Extended Bose–Hubbard model on the two-leg ladder at filling 1/3

Each site of the infinite two-leg ladder holds any number of bosons, n = b†b. A site has 2 leg bonds and 1 rung bond.
H = −Σ_leg K_ij − 3 Σ_rung K_ij + 8 Σ_leg n_i n_j + 24 Σ_rung n_i n_j + Σ u_i, with K_ij = b_i†b_j + h.c. and u = 15n(n − 1).
Bound e, the lowest energy per site at mean density ⟨n⟩ = 1/3.

Bounds and percentage ranges are rounded outwards (lower ends down, upper ends up). Gaps and other percentages come from the printed numbers.

Anderson's bound writes H as a sum of overlapping cluster Hamiltonians h, each at least its lowest level. A chemical potential handles the density: replacing u by v = u + 5n shifts e by 5/3. Each h conserves N = Σ n, so small N can be diagonalized (levels at or near the minimum are rounded down, to certified floors). For the tail of large N, h is bounded by a sum of one-site floors, since ±K_ij ≤ n_i + n_j, and n_i n_j ≥ 0.
A leg bond has h = −K₁₂ + 8n₁n₂ + 0.2(v₁ + v₂). On |1, 1⟩, |2, 0⟩ (symmetrized) it is [10, −2; −2, 8]. For N = 0…2 the lowest levels are 0, −0.0001, 6.764. For whole n the floor is 3n² − 3n ≥ 0 on each end, so h ≥ 0 for all N.
A rung bond has 3 times the h of a leg bond.
So e ≥ −5/3 − 0.0001 + 1/2 × (−0.0003) ≥ −1.667.

For the star of bonds around a site, let h be 0.43u + 0.19n at the centre, plus the mean of 0.49u − 1.45n − K + 8n n_centre over its 2 leg neighbours, plus 0.08u + 0.12n − 1.5K + 12n n_centre for its rung neighbour. For N = 0…6 the lowest levels are 0, −1.6378, −1.637, −1.6385, 0.915, 5.845, 12.473. For whole n the floor is 6.45n² − 8.76n ≥ 5n − 7.31 on the centre, 3.675n² − 4.9n ≥ 5n − 6.225 on each of 2 tips and 1.2n² − 2.58n ≥ 5n − 11.94 on one tip, so h ≥ 5N − 31.7, which is at least 3.3 from N = 7 on. The stars add up to H with u replaced by u − 1.14n, so e ≥ 0.38 − 1.6385 ≥ −1.259.

Trial states bound e from above. The best Gutzwiller product of one-site states that was found has probabilities P(0), P(1), … ≈ 0.991, 0.009, <0.001, … with |⟨b⟩| = 0.10 on 2 of 4 sites, and 0.343, 0.657, <0.001, … with |⟨b⟩| = 0.50 on 2 of 4 sites. From its unrounded amplitudes, on-site energy 0.0053, neighbours' interaction 0.1214 and hopping −0.2379 give e ≤ −0.111. Products of clusters of 2 sites, holding all the rung bonds, give −0.436. Matrix-product states of bond dimension 2, 4, 8 and 12 give −0.619, −0.791, −0.807 and −0.809.

In the table, a cluster's bonds first have equal weights within a class, each with its share of its ends. Then each u, n, K_ij and n_i n_j gets its own weight. The chemical potential is optimized for every entry. Sectors up to the listed N are certified one by one, on symmetric states, which hold the lowest level by Perron–Frobenius. A double star is a bond and every bond that touches it. 'With all neighbours' adds every adjacent site, and all bonds among them. A ball of radius 2 has the sites within two steps of one, and their bonds. An asterisk means that the tail's floor is reached, so a higher N could do better. Gaps from the reweighted bounds to −0.809 are relative to T = 1.16, the size of the hopping energy in the matrix-product state.
clusters | sites | N ≤ | states in the largest sector | e ≥ (equal) | e ≥ (reweighted) | gap | seconds
bonds | 2, 2 | 24 | 13 | −1.667 | −1.667 | 74% | 0.2
stars | 4 | 5 | 34 | −1.583 | −1.258 | 39% | 0.1
4-rings | 4 | 5 | 14 | −1.057 | −1.057 | 21% | 0.02
double stars | 6, 6 | 10 | 1512 | −1.399 | −1.068 | 22% | 1
two 4-rings on one bond | 6 | 8 | 343 | −1.091 | −0.921 | 9.7% | 0.4
bonds with all neighbours | 6, 6 | 10 | 1512 | −1.137 | −0.917 | 9.3% | 2
balls of radius 2 | 8 | 13 | 38970 | −1.068 | −0.892 | 7.2% | 28
4-rings with all neighbours | 8 | 11 | 7956 | −0.975 | −0.858* | 4.2% | 1
sections 5 sites long | 10 | 13 | 124586 | −0.949 | −0.842* | 2.8% | 78

For the sections 5 sites long, leaving the weights of n, of u or of the bonds unoptimized gives −0.842, −0.844 or −0.885. With all weights free, also making equivalent sites agree on every P(n) up to n = 4 adds nothing visible. Thus −0.842 ≤ e ≤ −0.809, and the Gutzwiller bound is too high by 60% to 64% of T.

With the hopping scaled by s, using reweighted 4-rings with all neighbours:
s | e ≥ | Gutzwiller e ≤ | its largest |⟨b⟩|
1/4 | −0.156 | −0.006 | 0.47
1/2 | −0.342 | −0.026 | 0.48
3/4 | −0.576 | −0.060 | 0.48
5/4 | −1.165 | −0.180 | 0.51
3/2 | −1.489 | −0.274 | 0.53
2 | −2.173 | −0.571 | 0.59
As e is concave in s, the true hopping energy at s = 1 is at least (−1.489 + 0.809)/0.5 = −1.36 and at most (−0.809 + 0.342)/0.5 = −0.934.